The total spin of the ground state of a Heisenberg magnet on a bow tie

Site i has spin sᵢ and spin vector Sᵢ (ħ = 1). How large can the total spin of a ground state be, and how much does a larger spin cost?
  H = 3S₁·S₂ + 2S₁·S₃ + 2S₂·S₃ + S₃·S₄ + 3S₃·S₅ + 2S₄·S₅, with spin 1 on sites 1, 2, 4 and 5; 3/2 on site 3

Bounds are rounded outwards (lower ones down, upper ones up). Percentages come from the rounded numbers as printed.

First take the state with
  S₃ and S₅ coupled to spin 1/2 up, with scalar product −5/2 and ⟨S₃ᶻ⟩ = 5/6, ⟨S₅ᶻ⟩ = −1/3
  the singlet S₁·S₂ = −2
  S₄ᶻ = −1
The moments follow from a rule: if spins p and q are coupled to total spin S with Sᶻ = S, the first has the mean z component [S(S+1) + p(p+1) − q(q+1)]/(2S + 2). A bond between separate factors of the state gives ⟨Sᵢᶻ⟩⟨Sⱼᶻ⟩. This gives ⟨H⟩ = 3·(−2) + (5/6)·(−1) + 3·(−5/2) + 2·(−1)·(−1/3) = −41/3 ≤ −13.6666.

Over all pairs of a group with total spin S, Σ Sᵢ·Sⱼ = [S(S+1) − Σ sᵢ(sᵢ+1)]/2. Two groups of sites whose spins add up to p and q have, at total spin S, a scalar product of at least [S(S+1) − p(p+1) − q(q+1)]/2. When a block's field μ equals one of its allowed values of S, S(S+1)/2 − μS is least there. A multiplet of spin 7/2 or more has a member with Σᵢ Sᵢᶻ ≥ 7/2. On it, write H as the sum of the left sides in
  (24/5)(−S₄ᶻ) ≥ −24/5
  (11/5)[S₁·S₂ − 2(S₁ + S₂)ᶻ] ≥ (11/5)[(6 − 2·2)/2 − 4] = −33/5
  S₄·S₅ − 2(S₄ + S₅)ᶻ ≥ (6 − 2·2)/2 − 4 = −3
  (1/10)[S₃·(S₁ + S₅) − (3/2)(S₁ + S₃ + S₅)ᶻ] ≥ (1/10)[(15/4 − 15/4 − 6)/2 − 9/4] = −21/40
  (7/10)[S₃·(S₁ + S₅) − (5/2)(S₁ + S₃ + S₅)ᶻ] ≥ (7/10)[(35/4 − 15/4 − 6)/2 − 25/4] = −189/40
  (1/10)[S₃·(S₂ + S₅) − (3/2)(S₂ + S₃ + S₅)ᶻ] ≥ −21/40
  (7/10)[S₃·(S₂ + S₅) − (5/2)(S₂ + S₃ + S₅)ᶻ] ≥ −189/40
  (2/5)[S₃·(S₁ + S₂ + S₅) − (5/2)(S₁ + S₂ + S₃ + S₅)ᶻ] ≥ (2/5)[(35/4 − 15/4 − 12)/2 − 25/4] = −39/10
  (4/5)[S₁·S₂ + S₁·S₃ + S₂·S₃ − (5/2)(S₁ + S₂ + S₃)ᶻ] ≥ (4/5)[(35/4 − 2·2 − 15/4)/2 − 25/4] = −23/5
  S₃·S₄ + S₃·S₅ + S₄·S₅ − (5/2)(S₃ + S₄ + S₅)ᶻ ≥ (35/4 − 15/4 − 2·2)/2 − 25/4 = −23/4
  (93/10)Σᵢ Sᵢᶻ ≥ 651/20
The shared terms add up: −24/5 − 1·2 − 1·(5/2) + 93/10 = 0 for S₄ᶻ; 11/5 + 4/5 = 3 for S₁·S₂; −(11/5)·2 − (1/10)·(3/2) − (7/10)·(5/2) − (2/5)·(5/2) − (4/5)·(5/2) + 93/10 = 0 for S₁ᶻ, S₂ᶻ; 1 + 1 = 2 for S₄·S₅; −1·2 − (1/10)·(3/2) − (7/10)·(5/2) − (1/10)·(3/2) − (7/10)·(5/2) − (2/5)·(5/2) − 1·(5/2) + 93/10 = 0 for S₅ᶻ; 1/10 + 7/10 + 2/5 + 4/5 = 2 for S₁·S₃, S₂·S₃; 1/10 + 7/10 + 1/10 + 7/10 + 2/5 + 1 = 3 for S₃·S₅; −(1/10)·(3/2) − (7/10)·(5/2) − (1/10)·(3/2) − (7/10)·(5/2) − (2/5)·(5/2) − (4/5)·(5/2) − 1·(5/2) + 93/10 = 0 for S₃ᶻ. So its energy is at least −33/5 = −6.6.

Every ground state therefore has spin at most 5/2, and reaching spin 7/2 costs at least −33/5 + 41/3 = 106/15 ≥ 7.0666. Numerically (uncertified) the two energies are −15.442 and −3.998, so that is 62% of the true cost.